Moment bounds for a linear bridge between formally t₂g¹ and t₂g⁵ ions

The cluster has eight orbitals and 10 electrons, with model parameters in eV:
- ion A: orbitals xz, yz and xy at ε = 1, with xz raised by 1; U = 6, J = 1
- ligand L: orbitals x and y at ε = −6; U = 3, J = 0.6
- ion B: orbitals xz, yz and xy at ε = −16, with xz raised by 1; U = 6, J = 1
Each atom has Σ εᵢnᵢ + U Σ nᵢ↑nᵢ↓, plus Kanamori's (U − 5J/2)nᵢnⱼ − 2J Sᵢ·Sⱼ + J(c†ᵢ↑c†ᵢ↓cⱼ↓cⱼ↑ + h.c.) for each pair of its orbitals. The hopping −t Σσ (c†ᵢσ cⱼσ + h.c.) has t = 0.5 for A(xz)–L(x), A(yz)–L(y), B(xz)–L(x) and B(yz)–L(y).

E(S) is this finite model's lowest energy with total spin S, measured from −50 eV, the rounded minimum without hopping. Do high-degree operators on single atoms or bilinears between atoms give the better lower bound?

Bounds are rounded outwards (lower ones down, upper ones up). Gaps and percentages come from the printed numbers, and those marked ≤ are rounded up.

Writing n(s) for n electrons with spin s, the interacting atoms have these lowest energies at and near their fillings:
- A: 0(0) at 0; 1(1/2) at 1; 2(0) at 7; 2(1) at 5
- L: 2(0) at −9.6; 2(1) at −10.8; 3(1/2) at −12; 4(0) at −12
- B: 4(0) at −38.562; 4(1) at −40; 5(1/2) at −39; 6(0) at −34

Without hopping, a lowest state has 1(1/2) on A, 4(0) on L and 5(1/2) on B, at 1 − 12 − 39. With it, numerical eigenvectors give E(0) ≤ −0.25273, E(1) ≤ −0.25301, E(2) ≤ 2.6156 and E(3) ≤ 10.7658. For certified lower bounds we minimize ⟨H⟩ over symmetric moments that make ⟨X†Y⟩ positive semidefinite for X and Y in one list for the whole cluster, in a state annihilated by Σnᵢ − 10 and by the total Sᶻ − S and S⁺. The list always has 1, c, c† and the bilinears within each atom.

One route adds the bilinears between atoms, which gives the D, Q and G conditions. The other makes each interacting atom's density matrix positive, and adds the spin-½ parts of its cubic operators c†cc and quintic ones c†c†ccc, with adjoints, in which just one orbital, a hopping one, appears an odd number of times. For example, with A's orbitals numbered in order, the commutator of c₁↑ with that atom's energy is 2c₁↑ + 6n₁↓c₁↑ + 3n₂↑c₁↑ + 4n₂↓c₁↑ − S⁻₂c₁↓ + c†₁↓c₂↓c₂↑ + 3n₃↑c₁↑ + 4n₃↓c₁↑ − S⁻₃c₁↓ + c†₁↓c₃↓c₃↑. Spin dressing adds Sᶻc↑ + S⁻c↓, with an ion's spin and another atom's hopping electron.

constraints | moments for each S | seconds | E(0) ≥ | E(1) ≥ | gap/|E(0)|
atomic density matrices | 185, 383 | 0.5 | −0.2922 | −0.2909 | 16%
those + cubic | 467, 947 | 1.4 | −0.2679 | −0.25368 | 6.0%
those + cubic + quintic | 2609, >3600 | 11 | −0.2672 | not solved | 5.7%
DQG | 280, 678 | 0.8 | −0.25348 | −0.25306 | 0.30%
DQG + atomic density matrices | 341, 803 | 1.2 | −0.25337 | −0.25306 | 0.25%
both routes | 2693, >3600 | 12 | −0.25294 | not solved | 0.083%
both + spin dressing | 3051, >3600 | 15 | −0.25289 | not solved | 0.063%

For the singlet, which hopping takes down to −0.253 eV, the atomic route leaves 19 times the gap that DQG does. These are some uncertified optimal moments for S = 0, each rounded on its own, where a hop is Σσ (c†c + h.c.).

mean of | first row | with cubic | DQG | last row | trial state, symmetrized
electrons in A(xz) | 0.022 | 0.018 | 0.016 | 0.016 | 0.016
electrons in A(yz) | 0.045 | 0.036 | 0.027 | 0.026 | 0.026
electrons in A(xy) | 1.000 | 1.000 | 1.000 | 1.000 | 1.000
electrons in L(x) | 1.966 | 1.970 | 1.974 | 1.975 | 1.975
electrons in L(y) | 1.967 | 1.973 | 1.974 | 1.974 | 1.975
electrons in B(xz) | 1.007 | 1.004 | 1.009 | 1.009 | 1.009
electrons in B(yz) | 1.993 | 1.999 | 1.999 | 1.999 | 1.999
electrons in B(xy) | 2.000 | 2.000 | 2.000 | 2.000 | 2.000
spin squared on A | 0.835 | 0.808 | 0.792 | 0.791 | 0.791
spin squared on B | 0.750 | 0.748 | 0.744 | 0.744 | 0.744
hop A(xz)–L(x) | 0.396 | 0.358 | 0.354 | 0.353 | 0.353
hop A(yz)–L(y) | 0.510 | 0.455 | 0.444 | 0.442 | 0.442
hop L(x)–B(xz) | 0.248 | 0.236 | 0.191 | 0.191 | 0.191
hop L(y)–B(yz) | 0.032 | 0.009 | 0.008 | 0.008 | 0.008
spin product of A and B | −0.767 | −0.757 | −0.749 | −0.748 | −0.748

Scaling every hopping changes the comparison as follows.

S | factor | E(S) ≤ | with cubic | gap | DQG | gap
0 | 0.25 | −0.016070 | −0.01693 | 5.4% | −0.016076 | ≤0.04%
0 | 0.5 | −0.064054 | −0.0676 | 5.5% | −0.064120 | 0.10%
0 | 2 | −0.9637 | −1.0334 | 7.2% | −0.9713 | 0.79%
0 | 4 | −3.3735 | −3.664 | 8.6% | −3.4140 | 1.2%
1 | 0.25 | −0.016071 | −0.016075 | ≤0.03% | −0.016074 | ≤0.02%
1 | 0.5 | −0.064073 | −0.064112 | 0.061% | −0.064077 | ≤0.01%
1 | 2 | −0.96736 | −0.9778 | 1.1% | −0.96809 | 0.075%
1 | 4 | −3.4063 | −3.513 | 3.1% | −3.4129 | 0.19%